Bounds from concavity in the Hubbard model on a chain with four-rings, pentagons and four sites per cell at n = 1

Spin-½ electrons move on an infinite one-dimensional lattice with sites A, B, C and D in each cell. Each cell's bonds, with the far end's cell offset in brackets, are of four types:
  α: A–D, A–D(1)
  β: B–C
  γ: B–D, B–D(1)
  δ: C–C(1)
Coordination numbers are 2 for A, 3 for B and C, and 4 for D.

  H = −Σ_bonds t T_ij + Σ_sites U d_i,

with T_ij = Σ_σ (c†_iσ c_jσ + h.c.), n_i = n_i↑ + n_i↓ and d_i = n_i↑ n_i↓. Here t = 1 and U = 2. There is n = 1 electron per site, and e is the ground-state energy per site. What do energy bounds at other values of U prove about w = ⟨∂H/∂U⟩ per site, in any ground state at U = 2?

Bounds on e and w are rounded outwards (lower ones down, upper ones up). Gaps come from the printed numbers.

Here w = 0.25⟨d_i on A⟩ + 0.25⟨d_i on B⟩ + 0.25⟨d_i on C⟩ + 0.25⟨d_i on D⟩, averaged over equivalent terms. The ground state at U = 2 is a trial state at any other U, so e(U) ≤ e(2) + (U − 2)w. A lower bound at a larger U therefore limits w from below, and one at a smaller U from above.

Lower bounds come from Anderson's argument. In a symmetry-averaged state equivalent terms have equal means, so one cell of H − μ Σ n_i has the same mean as any cluster operator h with the same total coefficient for each type of term. That mean is at least the lowest level of h over all particle numbers, or the sum of these if several clusters share h. The coefficients are optimized on the sites B0 C0 C1 D1 (I) and A0 B0 D0 D1 (II), and then on C0 A1 B1 C1 D1 C2 D2, there with T_ij and S_i·S_j allowed on further pairs (S_i the spin at i), in 1 s a point. Sites are named by position, so B1 is site B of cell 1. Upper bounds are from matrix-product states of bond dimension up to 56. The gap between the two is given relative to the energy that the upper bound gains over uncorrelated sites, filled at random so as to minimize just the on-site terms. These have energy 0.

At U = 2, with sites numbered from 1 as listed, the coefficients on four sites, at μ = 1, round to
  h on I = −T_12 − 0.05 T_14 − T_23 + 1.16 d_1 + 2.01 d_2 − 0.01 d_3 − 0.06 d_4 − 0.58 n_1 − n_2 + 0.03 n_4.
  h on II = −2(T_13 + T_14)/2 − 1.95(T_23 + T_24)/2 + 2 d_1 + 0.84 d_2 + 2.06(d_3 + d_4)/2 − n_1 − 0.42 n_2 − 1.03(n_3 + n_4)/2.
With 0, 1, 2, … electrons the lowest levels are about 0.00, −2.12, −3.64, −3.783, −3.779, −3.783, −3.64, −2.13, 0.00 on I; 0.00, −2.62, −4.94, −5.31, −5.623, −5.31, −4.94, −2.62, 0.00 on II. The proved minima give e ≥ [−3.7831 − 5.6232 + 1 × 4]/4 ≥ −1.352. A separate certificate, not shown, has less rounded coefficients, and its own minima over all particle numbers give −1.351.

At U = 4, the coefficients on four sites, at μ = 2, round to
  h on I = −T_12 − 0.11 T_14 − T_23 + 2.04 d_1 + 3.57 d_2 + 0.43 d_3 − 0.1 d_4 − 1.02 n_1 − 1.79 n_2 − 0.21 n_3 + 0.05 n_4.
  h on II = −2(T_13 + T_14)/2 − 1.89(T_23 + T_24)/2 + 4 d_1 + 1.96 d_2 + 4.1(d_3 + d_4)/2 − 2 n_1 − 0.98 n_2 − 2.05(n_3 + n_4)/2.
The levels are about 0.00, −2.76, −4.47, −4.787, −4.786, −4.787, −4.47, −2.75, 0.00 on I; 0.00, −3.31, −6.05, −6.87, −7.551, −6.87, −6.05, −3.31, 0.00 on II. The proved minima give e ≥ [−4.7868 − 7.5513 + 2 × 4]/4 ≥ −1.085.

The table's other lower bounds, including all those on 7 sites, come from separate certificates that are not shown. Unless stated otherwise, what follows uses the better lower bound in each row.
U | lower bound, 4 sites | lower bound, 7 sites | upper bound | gap
0 | −1.708 | −1.542 | – | –
0.5 | −1.606 | −1.431 | – | –
1 | −1.515 | −1.329 | −1.179 | 13%
1.5 | −1.430 | −1.233 | – | –
2 | −1.351 | −1.146 | −0.982 | 17%
3 | −1.209 | −0.993 | – | –
4 | −1.085 | −0.869 | −0.689 | 26%
6 | −0.885 | −0.682 | – | –
8 | −0.735 | −0.554 | – | –

The chords from U = 2 are:
  to 0: w ≤ (−0.982 + 1.542)/2 ≤ 0.280
  to 0.5: w ≤ (−0.982 + 1.431)/1.5 ≤ 0.300
  to 1: w ≤ (−0.982 + 1.329) ≤ 0.347
  to 1.5: w ≤ (−0.982 + 1.233)/0.5 ≤ 0.502
  to 3: w ≥ (−0.993 + 0.982) ≥ −0.011
  to 4: w ≥ (−0.869 + 0.982)/2 ≥ 0.056
  to 6: w ≥ (−0.682 + 0.982)/4 ≥ 0.075
  to 8: w ≥ (−0.554 + 0.982)/6 ≥ 0.071
So 0.075 ≤ w ≤ 0.280, from U = 6 and 0. The trial state has 0.180 (uncertified). With four sites the range is 0.041 to 0.363. The short chord to 3 is not the best, and over so small a step the gap 0.164 amounts to 0.16 in w.

At U = 1 the best chords go to 4 and 0: w ≥ (−0.869 + 1.179)/3 ≥ 0.103 and w ≤ (−1.179 + 1.542) ≤ 0.363, against 0.215 in the trial state.
At U = 4 the best chords go to 8 and 0.5: w ≥ (−0.554 + 0.689)/4 ≥ 0.033 and w ≤ (−0.689 + 1.431)/3.5 ≤ 0.212, against 0.115 in the trial state.
These two ranges overlap, so they do not prove that w changes at all. Concavity also fills in the table: e(2.5) is at least the average of −1.146 and −0.993, so at least −1.070, and at most −0.982 + 0.5 × (0.280) ≤ −0.842.